Electron capture from Be³⁺ (n = 3) into Al¹²⁺ (n = 8)

An electron in ℝ³ has H = −½Δ − 13/r_A − 4/r_B in atomic units, with A and B fixed R apart. In ξ = (r_A+r_B)/R and η = (r_B−r_A)/R, the level 8kδ of AlBe¹⁶⁺ has axial angular momentum m = 2, no node in ξ and 5 nodes in η, and 9lδ has one more in η (the names are those of the united atom). How close do their energies E come for 15 ≤ R ≤ 22?

Bounds are rounded outwards (lower ones down, upper ones up). Percentages and the tables' bounds on the gap come from the printed numbers.

A's n = 8 parabolic state with n₁ = 0, n₂ = 5 has E ≈ −169/128 − 4/R − 240/(13R²) − 65.89/R³, and B's n = 3 state with n₂ = 0 has E ≈ −8/9 − 13/R + 117/(4R³). To order 1/R these uncertified curves meet at 9/(497/1152) = 20.9, and with all their terms at 17.8. Their combinations have 5 + 0 = 5 or 6 nodes in η.

With E = −2p²/R², 2r_Ar_B(H−E) is the sum of X = −∂(ξ²−1)∂ + 4/(ξ²−1) + p²(ξ²−1) − 17Rξ on ξ > 1 and Y = −∂(1−η²)∂ + 4/(1−η²) + p²(1−η²) − 9Rη on |η| < 1. Both levels use X's lowest eigenvalue α, with Y's sixth or seventh β. Those never coincide, so 8kδ and 9lδ can't cross. As α + β grows with p and vanishes at a level, the level is above a trial energy exactly when α + β > 0 there. On Laguerre and Legendre series, X and Y are diagonal plus a sum of squares. Dropping the squares beyond a cut gives exact floors under α and β, and zeroing the coefficients beyond it gives ceilings.
At R = 17.767 and p = 15.99, 8kδ has α ≤ −234.50 and β ≤ 234.47, so α + β ≤ −0.03, and 9lδ has α ≥ −234.502 and β ≥ 234.523, so α + β ≥ 0.021. In Y, 255.7(1−η²) − 159.9η crests at η = −0.31 with the value 280.7, 46.2 above 8kδ's β ≈ 234.5, so the electron has to tunnel from B to A.

At 17.767, cuts at N Laguerre and L Legendre terms give:
N | L | 8kδ | 9lδ | apart by at least | time
2 | 16 | [−2.12, −1.61] | [−2.04, −1.53] | overlap | 20 ms
2 | 18 | [−1.74, −1.61] | [−1.68, −1.59] | overlap | 20 ms
3 | 20 | [−1.645, −1.619] | [−1.621, −1.615] | overlap | 20 ms
3 | 23 | [−1.62096, −1.62017] | [−1.62045, −1.61966] | overlap | 20 ms
4 | 26 | [−1.620251, −1.620244] | [−1.619740, −1.619733] | 0.000504 | 20 ms
5 | 29 | [−1.620246, −1.620245] | [−1.619734, −1.619733] | 0.000511 | 20 ms

From 15 to 22 the two trade places. The last column has each one's probability (uncertified) of being on B's side of the crest in Y's potential.
R | 8kδ | 9lδ | gap ≤ | on B
15 | [−1.757, −1.756] | [−1.700, −1.699] | 0.058 | 0.99, 0.01
17.7 | [−1.6229, −1.6228] | [−1.6215, −1.6214] | 0.0015 | 0.96, 0.04
17.75 | [−1.62084, −1.62083] | [−1.62023, −1.62022] | 0.00062 | 0.76, 0.24
17.767 | [−1.6202451, −1.6202450] | [−1.6197337, −1.6197336] | 0.000512 | 0.49, 0.51
17.79 | [−1.61959, −1.61958] | [−1.61893, −1.61892] | 0.00067 | 0.17, 0.83
17.82 | [−1.6189, −1.6188] | [−1.6178, −1.6177] | 0.0012 | 0.05, 0.95
22 | [−1.548, −1.547] | [−1.479, −1.478] | 0.070 | <0.01, >0.99

A table says nothing between its rows, but the product RE falls as R grows, by the virial theorem. So on a stretch [x, y] the gap is at least (y × 9lδ's floor at y − x × 8kδ's ceiling at x)/y. For instance,
on [21.05, 22], (21.05×1.56 − 22×1.479)/22 ≥ 0.0136;
on [20.32, 21.05], (20.32×1.571 − 21.05×1.506)/21.05 ≥ 0.0105;
on [19.76, 20.32], (19.76×1.581 − 20.32×1.528)/20.32 ≥ 0.00942;
on [17.7698, 17.7726], (17.7698×1.62015 − 17.7726×1.61956)/17.7726 ≥ 0.000334;
on [17.767, 17.7698], (17.767×1.62024 − 17.7698×1.61965)/17.7698 ≥ 0.000334;
on [17.7642, 17.767], (17.7642×1.62033 − 17.767×1.61974)/17.767 ≥ 0.000334;
on [17.7613, 17.7642], (17.7613×1.62043 − 17.7642×1.61983)/17.7642 ≥ 0.000335;
on [15.53, 16.03], (15.53×1.726 − 16.03×1.666)/16.03 ≥ 0.00616;
on [15, 15.53], (15×1.756 − 15.53×1.681)/15.53 ≥ 0.0150.
57 stretches prove a gap of at least 0.000300, 96 stretches (2.7 s) prove 0.000470, and 196 stretches (5.6 s) prove 0.000505. So the least gap is in [0.000505, 0.000512], which fixes it to 1.4%; its top end is 0.058% of Be³⁺'s n = 3 binding energy.

The slopes of the two series differ by 9/R² − 36.9/R³ − 285/R⁴ = 0.0190 at R = 17.8. With that, Landau–Zener theory (no bound) gives even odds of capture in one passage at the radial speed π(0.000512)²/(2 ln 2 × 0.0190) = 3.1×10⁻⁵.